Bottom of the lowest band, from local energies, in a body-centred cubic lattice with space group I23

A particle in the infinite continuum has H = −∇² + V, where

V = −12 C₁ + 4 C₂
C₁ = sin 2x sin y sin z + cyclic
C₂ = cos(3x + y) + cos(3x − y) + cyclic

Lengths are in units of a/2π and energies of (2πħ/a)²/2m, for a cube of side a. Reciprocal vectors G = (h, j, l) have integer entries with h + j + l even, and |G|² = h² + j² + l². Bound the least energy E₀, which is measured from V's mean. “+ cyclic” adds the two images, under x → y → z → x, of all the terms before it in its sum.

Bounds are rounded outwards (lower ones down, upper ones up). Percentages come from the printed numbers.

Term by term V ≥ −(12×3 + 4×6) = −60, and subdividing the cell proves V ≥ v = −36.1. To improve on E₀ ≥ −36.1, write H = (∇ + ∇S)†·(∇ + ∇S) + ε, with S real and periodic. Here ε = V + ∇²S − |∇S|² is the local energy of exp(−S). The first term is nonnegative and annihilates exp(−S), so min ε ≤ E₀ ≤ max ε (Barta).

Build S from C₁ and C₂. Each symmetrized wave C below has −∇²C = tC, so its coefficient in ∇Cᵢ·∇Cⱼ is that in CᵢCⱼ times (tᵢ + tⱼ − t)/2.

wave | t | size at most
C₁ | 6 | 3
C₂ | 10 | 6
C₃ = cos(x + y) + cos(x − y) + cyclic | 2 | 6
C₄ = cos 2x + cos 2y + cos 2z | 4 | 3
C₅ = cos 2x cos y cos z + cyclic | 6 | 3
C₆ = cos(2x + 2y) + cos(2x − 2y) + cyclic | 8 | 6
C₇ = cos(3x + z) + cos(3x − z) + cyclic | 10 | 6
C₈ = sin 2x sin 2y sin 2z | 12 | 1
C₉ = cos 3x cos 2y cos z + cyclic | 14 | 3
C₁₀ = cos 3x cos y cos 2z + cyclic | 14 | 3
C₁₁ = sin 3x sin y sin 2z + cyclic | 14 | 3
C₁₂ = cos 4x + cos 4y + cos 4z | 16 | 3
C₁₃ = sin 4x sin y sin z + cyclic | 18 | 3
C₁₄ = cos(3x + 3y) + cos(3x − 3y) + cyclic | 18 | 6
C₁₅ = cos(4x + 2y) + cos(4x − 2y) + cyclic | 20 | 6
C₁₆ = cos(4x + 2z) + cos(4x − 2z) + cyclic | 20 | 6
C₁₇ = cos 3x cos 3y cos 2z + cyclic | 22 | 3
C₁₈ = cos 4x cos 2y cos 2z + cyclic | 24 | 3
C₁₉ = sin 4x sin 2y sin 2z + cyclic | 24 | 3
C₂₀ = sin 4x sin 3y sin z + cyclic | 26 | 3
C₂₁ = cos 4x cos y cos 3z + cyclic | 26 | 3
C₂₂ = sin 5x sin 2y sin z + cyclic | 30 | 3
C₂₃ = cos 6x + cos 6y + cos 6z | 36 | 3
C₂₄ = cos(6x + 2y) + cos(6x − 2y) + cyclic | 40 | 6

C₁² = 3/8 + (1/8) C₃ − (1/4) C₄ − (1/4) C₅ + (1/16) C₆ − (1/8) C₂ − (1/8) C₇ + (1/4) C₉ + (1/4) C₁₀ − (1/8) C₁₂ + (1/8) C₁₄ + (1/16) C₁₅ + (1/16) C₁₆ − (1/4) C₁₇ − (1/8) C₁₈, so |∇C₁|² = 9/4 + (5/8) C₃ − C₄ − (3/4) C₅ + (1/8) C₆ − (1/8) C₂ − (1/8) C₇ − (1/4) C₉ − (1/4) C₁₀ + (1/4) C₁₂ − (3/8) C₁₄ − (1/4) C₁₅ − (1/4) C₁₆ + (5/4) C₁₇ + (3/4) C₁₈
C₁C₂ = −C₁ − (3/2) C₈ − (1/2) C₁₁ + (1/2) C₁₃ + (1/2) C₁₉ + (1/2) C₂₀ + (1/2) C₂₂, so ∇C₁·∇C₂ = −5 C₁ − 3 C₈ − (1/2) C₁₁ − (1/2) C₁₃ − 2 C₁₉ − (5/2) C₂₀ − (7/2) C₂₂
C₂² = 3 + C₄ + 4 C₉ + 4 C₂₁ + C₂₃ + (1/2) C₂₄, so |∇C₂|² = 30 + 8 C₄ + 12 C₉ − 12 C₂₁ − 8 C₂₃ − 5 C₂₄

For S = s₁C₁ + s₂C₂, ε has mean −2.25 s₁² − 30 s₂², and its terms include C₁ times −12 − 6 s₁ + 10 s₁s₂ and C₂ times 4 − 10 s₂ + 0.125 s₁².

The coefficients −2 and 0.4 would make ∇²S cancel V. Tuned for a term-by-term estimate, S = −0.18 C₁ + 0.12 C₂ gives
ε = −0.5049 − 11.136 C₁ + 2.80405 C₂ − 0.02025 C₃ − 0.0828 C₄ + 0.0243 C₅ − 0.00405 C₆ + 0.00405 C₇ − 0.1296 C₈ − 0.1647 C₉ + 0.0081 C₁₀ − 0.0216 C₁₁ − 0.0081 C₁₂ − 0.0216 C₁₃ + 0.01215 C₁₄ + 0.0081 C₁₅ + 0.0081 C₁₆ − 0.0405 C₁₇ − 0.0243 C₁₈ − 0.0864 C₁₉ − 0.108 C₂₀ + 0.1728 C₂₁ − 0.1512 C₂₂ + 0.1152 C₂₃ + 0.072 C₂₄.
The waves add up to at most 54.23 in size, so E₀ ≥ −54.8, which is no better than v.

Tuned for the true minimum, S = −0.78 C₁ + 0.23 C₂ gives
ε = −2.9559 − 9.114 C₁ + 1.77605 C₂ − 0.38025 C₃ + 0.1852 C₄ + 0.4563 C₅ − 0.07605 C₆ + 0.07605 C₇ − 1.0764 C₈ − 0.4827 C₉ + 0.1521 C₁₀ − 0.1794 C₁₁ − 0.1521 C₁₂ − 0.1794 C₁₃ + 0.22815 C₁₄ + 0.1521 C₁₅ + 0.1521 C₁₆ − 0.7605 C₁₇ − 0.4563 C₁₈ − 0.7176 C₁₉ − 0.897 C₂₀ + 0.6348 C₂₁ − 1.2558 C₂₂ + 0.4232 C₂₃ + 0.2645 C₂₄.
Subdivision proves −21.0 ≤ ε ≤ 11 everywhere.

Since min ε is concave in S, it can be maximized numerically, and then proved by subdivision. The listed waves join S in order of their terms' sizes in the last ε above. The shortfall is measured from the upper end of −17.69 ≤ E₀ ≤ −17.68, which Ritz's method and a Schur complement give in 501 fully symmetric functions (the ground state is positive, so it has that symmetry).

waves in S | rounded coefficients of C₁, C₂ | E₀ ≥ | relative shortfall | time
C₁ and C₂ | −0.78, 0.23 | −21.0 | 19% | 0.5 s
+ C₂₀, C₂₂ | −0.91, 0.30 | −19.6 | 11% | 0.7 s
+ C₃, C₁₇, C₁₉ | −0.96, 0.29 | −19.2 | 8.6% | 0.9 s
+ C₅, C₉, C₁₄, C₂₁, C₂₄ | −0.98, 0.30 | −18.8 | 6.3% | 1.1 s

The dual of the first row minimizes the energy over densities subject only to the uncertainty relation ⟨−∇²⟩ ≥ 9 ⟨C₁⟩²/⟨9/4 + (5/8) C₃ − C₄ − (3/4) C₅ + (1/8) C₆ − (1/8) C₂ − (1/8) C₇ − (1/4) C₉ − (1/4) C₁₀ + (1/4) C₁₂ − (3/8) C₁₄ − (1/4) C₁₅ − (1/4) C₁₆ + (5/4) C₁₇ + (3/4) C₁₈⟩ and those for other mixtures of C₁ and C₂. These means are uncertified:

mean of | relaxed density | ground state
C₁ | 1.5 | 1.5
C₂ | −2.4 | −2.1
−∇² | 6.1 | 8.3

Second-order perturbation theory gives −12²×(3/8)/6 − 4²×3/10 ≈ −13.80, which is provably too high, by about 22% of |E₀|.